Checking a proposed bound for an Ising model with transverse fields on some sites on a graph of five sites and six bonds

Each site has a spin ½ with Pauli matrices X, Y, Z, and a string is a product of these. A bound on the lowest eigenvalue E₀ is claimed by adding the numbered lines. Is the proof sound, and is the claim true?
  (a) H = Z₁Z₂ + Z₁Z₃ − Z₂Z₃ − 2Z₂Z₄ − 2Z₃Z₄ − 2Z₃Z₅ − 2X₂ − X₄ − 2X₅
    (1) Z₁Z₂ + Z₁Z₃ − Z₂Z₃ ≥ −1, as the strings commute, and their product keeps the three terms from all being negative
    (2) −2X₂ − 2Z₂Z₄ ≥ −2√2, as these anticommute
    (3) −X₄ − 2Z₃Z₄ ≥ −√5, as these anticommute
    (4) −2X₅ − 2Z₃Z₅ ≥ −2√2, as these anticommute
    Claim: E₀ ≥ −1 − 4√2 − √5
  (b) H = −2Z₁Z₂ − 2Z₁Z₃ − Z₂Z₃ − 2Z₂Z₄ − 2Z₃Z₄ − 3Z₃Z₅ − X₃
    (1) −2Z₁Z₂ ≥ −2
    (2) −X₃ − 2Z₁Z₃ − 3Z₃Z₅ ≥ −√14, as these anticommute
    (3) −Z₂Z₃ ≥ −1
    (4) −2Z₂Z₄ ≥ −2
    (5) −2Z₃Z₄ ≥ −2
    Claim: E₀ ≥ −7 − √14
  (c) H = −Z₁Z₂ − Z₁Z₃ − Z₂Z₃ − Z₂Z₄ − Z₃Z₄ − Z₃Z₅ − 3X₁ − X₂
    (1) −Z₂Z₃ − Z₂Z₄ − Z₃Z₄ ≥ −1, as one term is frustrated
    (2) −3X₁ − Z₁Z₃ ≥ −√10, as these anticommute
    (3) −X₂ − Z₁Z₂ ≥ −√2, as these anticommute
    (4) −Z₃Z₅ ≥ −1
    Claim: E₀ ≥ −2 − √2 − √10
  (d) H = −Z₁Z₂ − 3Z₁Z₃ − Z₂Z₃ − Z₂Z₄ − 3Z₃Z₄ − 3Z₃Z₅ − X₃ − 3X₄ − 3X₅
    (1) −Z₁Z₂ ≥ −1
    (2) −X₃ − 3Z₁Z₃ ≥ −√10, as these anticommute
    (3) −Z₂Z₃ ≥ −1
    (4) −3X₄ − 3Z₃Z₄ ≥ −3√2, as these anticommute
    (5) −Z₂Z₄ ≥ −1
    (6) −3X₅ − 3Z₃Z₅ ≥ −3√2, as these anticommute
    Claim: E₀ ≥ −3 − 6√2 − √10

Proved bounds are rounded outwards (lower ones down, upper ones up). Percentages come from the rounded numbers as printed.

(a) Line by line:
(1) (Z₁Z₂)(Z₁Z₃) = Z₂Z₃, so when the first two terms are negative the third is negative too. The least value is −3, not −1.
(2) (−2X₂ − 2Z₂Z₄)² = 8, so the minimum is −2√2.
(3) (−X₄ − 2Z₃Z₄)² = 5, so the minimum is −√5.
(4) (−2X₅ − 2Z₃Z₅)² = 8, so the minimum is −2√2.
The left sides add up to H. With line (1) corrected, the argument proves only E₀ ≥ −3 − 2√2 − √5 − 2√2 = −3 − 4√2 − √5 ≥ −10.8930, against the claimed −1 − 4√2 − √5 ≈ −8.8929.

For an upper bound, take these blocks side by side (unnormalized, with Z = 1 on ↑):
  |↑↑⟩ + 4|↑↓⟩ on sites 1 and 2, with ⟨Z₁⟩ = 1, ⟨X₂⟩ = 8/17, ⟨Z₂⟩ = ⟨Z₁Z₂⟩ = −15/17
  |↓↑⟩ + 7|↓↓⟩ on sites 3 and 4, with ⟨Z₃⟩ = −1, ⟨X₄⟩ = 7/25, ⟨Z₄⟩ = −24/25, ⟨Z₃Z₄⟩ = 24/25
  2|↑⟩ + 5|↓⟩ on site 5, with ⟨X₅⟩ = 20/29, ⟨Z₅⟩ = −21/29
A term's mean is the product of its parts' means in the blocks. This gives ⟨H⟩ = −15/17 − 1 − (−15/17)·(−1) − 2·(−15/17)·(−24/25) − 2·(24/25) − 2·(−1)·(−21/29) − 2·(8/17) − 7/25 − 2·(20/29) = −1512/145 ≤ −10.4275. That is below the claimed bound, so the claim is false.

Hence −10.8930 ≤ E₀ ≤ −10.4275, a gap of 4.5% of the trial energy's depth below the spectrum's mean (at 0). Numerically (uncertified) E₀ ≈ −10.4362, so the lower bound has 98% of the slack.

(b) Line by line:
(1) (−2Z₁Z₂)² = 4, so the minimum is −2.
(2) Z₁Z₃ and Z₃Z₅ commute, and leave the cross term 2(−2Z₁Z₃)(−3Z₃Z₅) = 12Z₁Z₅. The square is 14 + 12Z₁Z₅, so the minimum is −√26, not −√14.
(3) (−Z₂Z₃)² = 1, so the minimum is −1.
(4) (−2Z₂Z₄)² = 4, so the minimum is −2.
(5) (−2Z₃Z₄)² = 4, so the minimum is −2.
The left sides add up to H. With line (2) corrected, the argument proves only E₀ ≥ −2 − √26 − 1 − 2 − 2 = −7 − √26 ≥ −12.0991, against the claimed −7 − √14 ≈ −10.7417.

For an upper bound, take the uniform mixture with Z₁Z₂ = Z₁Z₃ = Z₃Z₄ = Z₃Z₅ = 1. Only products of the fixed strings have nonzero means, so ⟨Z₂Z₃⟩ = ⟨Z₂Z₄⟩ = 1, ⟨X₃⟩ = 0. This gives ⟨H⟩ = −2 − 2 − 1 − 2 − 2 − 3 = −12. That is below the claimed bound, so the claim is false.

Hence −12.0991 ≤ E₀ ≤ −12, a gap of 0.83% of the trial energy's depth below the spectrum's mean (at 0). Numerically E₀ ≈ −12.0623, so the upper bound has 63% of the slack.

(c) Line by line:
(1) (−Z₂Z₃)(−Z₂Z₄) = Z₃Z₄, so when the first two terms are negative the third is negative too. The least value is −3, not −1.
(2) (−3X₁ − Z₁Z₃)² = 10, so the minimum is −√10.
(3) (−X₂ − Z₁Z₂)² = 2, so the minimum is −√2.
(4) (−Z₃Z₅)² = 1, so the minimum is −1.
The left sides add up to H. With line (1) corrected, the argument proves only E₀ ≥ −3 − √10 − √2 − 1 = −4 − √2 − √10 ≥ −8.5765, against the claimed −2 − √2 − √10 ≈ −6.5765.

For an upper bound, take these blocks side by side:
  |↑↑⟩ + 3|↑↓⟩ + |↓↑⟩ + 6|↓↓⟩ on sites 1 and 2, with ⟨X₁⟩ = 38/47, ⟨Z₁⟩ = −27/47, ⟨X₂⟩ = 18/47, ⟨Z₂⟩ = −43/47, ⟨Z₁Z₂⟩ = 27/47
  |↓↓↓⟩ on sites 3, 4 and 5, with ⟨Z₃⟩ = ⟨Z₄⟩ = −1, ⟨Z₃Z₄⟩ = ⟨Z₃Z₅⟩ = 1
This gives ⟨H⟩ = −27/47 − (−27/47)·(−1) − (−43/47)·(−1) − (−43/47)·(−1) − 1 − 1 − 3·(38/47) − 18/47 = −366/47 ≤ −7.7872. That is below the claimed bound, so the claim is false.

Hence −8.5765 ≤ E₀ ≤ −7.7872, a gap of 10% of the trial energy's depth below the spectrum's mean (at 0). Numerically E₀ ≈ −7.8041, so the lower bound has 98% of the slack.

(d) Line by line:
(1) (−Z₁Z₂)² = 1, so the minimum is −1.
(2) (−X₃ − 3Z₁Z₃)² = 10, so the minimum is −√10.
(3) (−Z₂Z₃)² = 1, so the minimum is −1.
(4) (−3X₄ − 3Z₃Z₄)² = 18, so the minimum is −3√2.
(5) (−Z₂Z₄)² = 1, so the minimum is −1.
(6) (−3X₅ − 3Z₃Z₅)² = 18, so the minimum is −3√2.
The left sides add up to H. So the proof is sound, and E₀ ≥ −3 − 6√2 − √10 ≥ −14.6476.

For an upper bound, take these blocks side by side:
  |↑↑⟩ on sites 1 and 2, with ⟨Z₁⟩ = ⟨Z₂⟩ = ⟨Z₁Z₂⟩ = 1
  3|↑↑⟩ + |↑↓⟩ on sites 3 and 4, with ⟨X₃⟩ = 0, ⟨Z₃⟩ = 1, ⟨X₄⟩ = 3/5, ⟨Z₄⟩ = ⟨Z₃Z₄⟩ = 4/5
  5|↑⟩ + 2|↓⟩ on site 5, with ⟨X₅⟩ = 20/29, ⟨Z₅⟩ = 21/29
This gives ⟨H⟩ = −1 − 3 − 1 − 4/5 − 3·(4/5) − 3·(21/29) − 3·(3/5) − 3·(20/29) = −413/29 ≤ −14.2413.

Hence −14.6476 ≤ E₀ ≤ −14.2413, a gap of 2.9% of the trial energy's depth below the spectrum's mean (at 0). Numerically E₀ ≈ −14.3088, so the lower bound has 83% of the slack.